Squares of differential operators for a position-dependent mass

(a) On the line, with p = −i d/dx, let H = 3px²p + p² + (1/2)x⁴ + 4x. Enclose E₀, the infimum of ⟨H⟩.
(b) As in (a), with H = 3px²p + p² + x⁴ + 4x.
(c) As in (a), with H = 3px²p + p² + 2x⁴ + 4x.

Bounds are rounded outwards (lower ones down, upper ones up). Gaps and percentages come from the rounded numbers as printed.

(a) H is real, so take ψ real. Products are reduced by parts: ∫fψψ′ = −½∫f′ψ².

The squares
  (1/2)‖x²ψ − ψ′ − (5/4)ψ‖² = ⟨(1/2)p² + (1/2)x⁴ − (5/4)x² + x + 25/32⟩
  3‖xψ′‖² = ⟨3px²p⟩
  (1/2)‖ψ′ + (3/2)xψ + (7/4)ψ‖² = ⟨(1/2)p² + (9/8)x² + (21/8)x + 25/32⟩
  (1/8)‖xψ + (3/2)ψ‖² = ⟨(1/8)x² + (3/8)x + 9/32⟩
add up to ⟨H + 59/32⟩, so E₀ ≥ −59/32 > −1.85.

Mixing xψ′ into the squares does better:
  (1/2)‖x²ψ + (9/4)xψ′ + (1/4)ψ′ + (3/8)ψ‖² = ⟨(81/32)px²p + (9/16)pxp + (1/32)p² + (1/2)x⁴ − 3x² − (1/4)x − 45/128⟩
  (15/32)‖xψ′ − (3/5)ψ′ − (8/5)xψ − (11/30)ψ‖² = ⟨(15/32)px²p − (9/16)pxp + (27/160)p² + (6/5)x² + (41/20)x − 413/1920⟩
  (4/5)‖ψ′ + (47/32)xψ + (29/32)ψ‖² = ⟨(4/5)p² + (2209/1280)x² + (1363/640)x − 663/1280⟩
  (19/256)‖xψ + (9/19)ψ‖² = ⟨(19/256)x² + (9/128)x + 81/4864⟩
These add up to ⟨H − 487/456⟩, so E₀ ≥ 487/456 > 1.06.

The state e^(−(x + 1/2)²/2) has ⟨px²p⟩ = 7/8, ⟨p²⟩ = 1/2, ⟨x⁴⟩ = 25/16 and ⟨x⟩ = −1/2, so E₀ ≤ 21/8 + 1/2 + 25/32 − 2 = 61/32 < 1.91.

So 1.06 ≤ E₀ ≤ 1.91, a gap of 23% of the height above the least value of H's Weyl symbol (3.76). Numerically (uncertified) E₀ ≈ 1.484. On the same scale the lower bounds −1.85 and 1.06 miss it by 89% and 11%, and the upper by 11%.

(b) The squares
  ‖x²ψ − (5/6)ψ′ − (5/6)ψ‖² = ⟨(25/36)p² + x⁴ − (5/3)x² + (5/3)x + 25/36⟩
  3‖xψ′‖² = ⟨3px²p⟩
  (11/36)‖ψ′ + (24/11)xψ + (17/11)ψ‖² = ⟨(11/36)p² + (16/11)x² + (68/33)x + 25/396⟩
  (7/33)‖xψ + (9/14)ψ‖² = ⟨(7/33)x² + (3/11)x + 27/308⟩
add up to ⟨H + 71/84⟩, so E₀ ≥ −71/84 > −0.85.

Mixing xψ′ into the squares does better:
  ‖x²ψ + (5/3)xψ′ + (1/6)ψ′ + (5/12)ψ‖² = ⟨(25/9)px²p + (5/9)pxp + (1/36)p² + x⁴ − (25/6)x² − (1/3)x − 25/48⟩
  (2/9)‖xψ′ − (5/4)ψ′ − (21/8)xψ − (7/8)ψ‖² = ⟨(2/9)px²p − (5/9)pxp + (25/72)p² + (49/32)x² + (35/16)x − 35/96⟩
  (5/8)‖ψ′ + (61/30)xψ + (5/6)ψ‖² = ⟨(5/8)p² + (3721/1440)x² + (305/144)x − 241/288⟩
  (37/720)‖xψ + (10/37)ψ‖² = ⟨(37/720)x² + (1/36)x + 5/1332⟩
These add up to ⟨H − 763/444⟩, so E₀ ≥ 763/444 > 1.71.

The state e^(−3(x + 1/2)²/4) has ⟨px²p⟩ = 15/16, ⟨p²⟩ = 3/4, ⟨x⁴⟩ = 43/48 and ⟨x⟩ = −1/2, so E₀ ≤ 45/16 + 3/4 + 43/48 − 2 = 59/24 < 2.46.

So 1.71 ≤ E₀ ≤ 2.46, a gap of 21% of the height above the least value of H's Weyl symbol (3.64). Numerically (uncertified) E₀ ≈ 2.142. On the same scale the lower bounds −0.85 and 1.71 miss it by 82% and 12%, and the upper by 8.7%.

(c) The squares
  2‖x²ψ − (1/2)ψ′ − (1/2)ψ‖² = ⟨(1/2)p² + 2x⁴ − 2x² + 2x + 1/2⟩
  3‖xψ′‖² = ⟨3px²p⟩
  (1/2)‖ψ′ + 2xψ + ψ‖² = ⟨(1/2)p² + 2x² + 2x − 1/2⟩
add up to ⟨H⟩, so E₀ ≥ 0.

Mixing xψ′ into the squares does better:
  2‖x²ψ + (6/5)xψ′ + (1/20)ψ′ + (3/10)ψ‖² = ⟨(72/25)px²p + (6/25)pxp + (1/200)p² + 2x⁴ − 6x² − (1/5)x − 27/50⟩
  (3/25)‖xψ′ − ψ′ − (10/3)xψ − ψ‖² = ⟨(3/25)px²p − (6/25)pxp + (3/25)p² + (4/3)x² + (8/5)x − 4/25⟩
  (7/8)‖ψ′ + (16/7)xψ + (22/35)ψ‖² = ⟨(7/8)p² + (32/7)x² + (88/35)x − 579/350⟩
  (2/21)‖xψ + (9/20)ψ‖² = ⟨(2/21)x² + (3/35)x + 27/1400⟩
These add up to ⟨H − 467/200⟩, so E₀ ≥ 467/200 > 2.33.

The state e^(−(x + 1/3)²) has ⟨px²p⟩ = 31/36, ⟨p²⟩ = 1, ⟨x⁴⟩ = 475/1296 and ⟨x⟩ = −1/3, so E₀ ≤ 31/12 + 1 + 475/648 − 4/3 = 1933/648 < 2.99.

So 2.33 ≤ E₀ ≤ 2.99, a gap of 18% of the height above the least value of H's Weyl symbol (3.64). Numerically (uncertified) E₀ ≈ 2.754. On the same scale the lower bounds 0.00 and 2.33 miss it by 76% and 12%, and the upper by 6.5%.